Frustrating spins 1 on a 6-site fragment of the triangular lattice

All 6 sites have spin s = 1. H = Σ J Sᵢ·Sⱼ over 8 bonds:
J = 4 on 2–4, 4–6
J = 1 on 1–3, 2–3, 3–5, 4–5
J = x on 1–2, 3–4
As x rises from 0, bound the first point x* at which the ground state's total spin changes.

Bounds are rounded outwards (lower ones down, upper ones up), and the intercepts and slopes of the states' lines are rounded up. Percentages come from the printed bounds.

Write H = A + xB. For x ≤ 0, Lieb–Mattis applies to the sublattices {1,2,5,6} and {3,4}, of spins 4×1 = 4 and 2×1 = 2, so S = 2. Let E be the lowest energy with S = 2, and F that of the other 6 sectors. Certified diagonalization (<0.1 s) gives, at x = 0:
S | multiplets | energy ≥ | slope ⟨B⟩ ≤
0 | 15 | −14.504 | −0.553
1 | 36 | −15.531 | 0.248
2 | 40 | −16.463 | 1.603
3 | 29 | −13.718 | 1.114
4 | 15 | −9.955 | 0.429
5 | 5 | −0.936 | 1.230
The one sector left out has energy ≥ 11.999.

Split B into solvable pieces:
  S₁·S₂ ≥ −1×(1 + 1) = −2
  S₃·S₄ ≥ −1×(1 + 1) = −2
So B ≥ −2 − 2 = −4. By Weyl, F ≥ −15.531 − 4x while E's state at x = 0 gives E ≤ −16.462 + 1.603x, so x* ≥ 0.931/5.603 ≥ 0.166.

E and F are concave, so they lie above their chords and below their states' lines ⟨A⟩ + x⟨B⟩. The spin holds while one of E's lines is under F's chords, and has changed once one of F's lines is under E's chords. A coarse scan first finds the spin changed at x = 1, so start there.
x = 1: E ≥ −15.174 with line −15.622 + 0.45x, and F ≥ −15.884 (S = 1) with line −14.836 − 1.047x.
  −16.462 + 1.603x minus F's chord is −0.931 at 0 and 1.025 at 1, so x* ≥ 1×0.931/1.956 ≥ 0.47.
  −14.836 − 1.047x minus E's chord is 1.627 at 0 and −0.709 at 1, so x* ≤ 1×1.627/2.336 ≤ 0.70.
x = 0.6: E ≥ −15.572 with line −16.357 + 1.312x, and F ≥ −15.588 (S = 1) with line −15.315 − 0.453x.
  −16.357 + 1.312x minus F's chord is −0.826 at 0 and 0.0182 at 0.6, so x* ≥ 0.6×0.826/0.8442 ≥ 0.5870.
  −15.315 − 0.453x minus E's chord is 1.148 at 0 and −0.0148 at 0.6, so x* ≤ 0.6×1.148/1.1628 ≤ 0.5924.
x = 0.59: E ≥ −15.5842 with line −16.363 + 1.3202x, and F ≥ −15.5832 (S = 1) with line −15.3232 − 0.4405x.
  [0, 0.59] is safe: at worst, at 0.59, −15.5840 < −15.5832.
  −16.363 + 1.3202x minus F's chord is −0.000882 at 0.59 and 0.01712 at 0.6, so x* ≥ 0.59 + 0.01×0.000882/0.018002 ≥ 0.5904.
  −15.3232 − 0.4405x minus E's chord is 0.001105 at 0.59 and −0.0155 at 0.6, so x* ≤ 0.59 + 0.01×0.001105/0.016605 ≤ 0.5907.

So 0.5904 ≤ x* ≤ 0.5907. The width is 0.051% of the lower end, and Weyl's bound reached 28% of that end. To first order in x, S = 1 would cross at (−15.531 + 16.463)/(1.603 − 0.248) ≈ 0.688. Classical spins start to cant near 0.500. Further diagonalization finds a ground state with S = 1 at x = 0.592, 1 and 1.5; S = 0 at x = 2, 3, 5 and 10.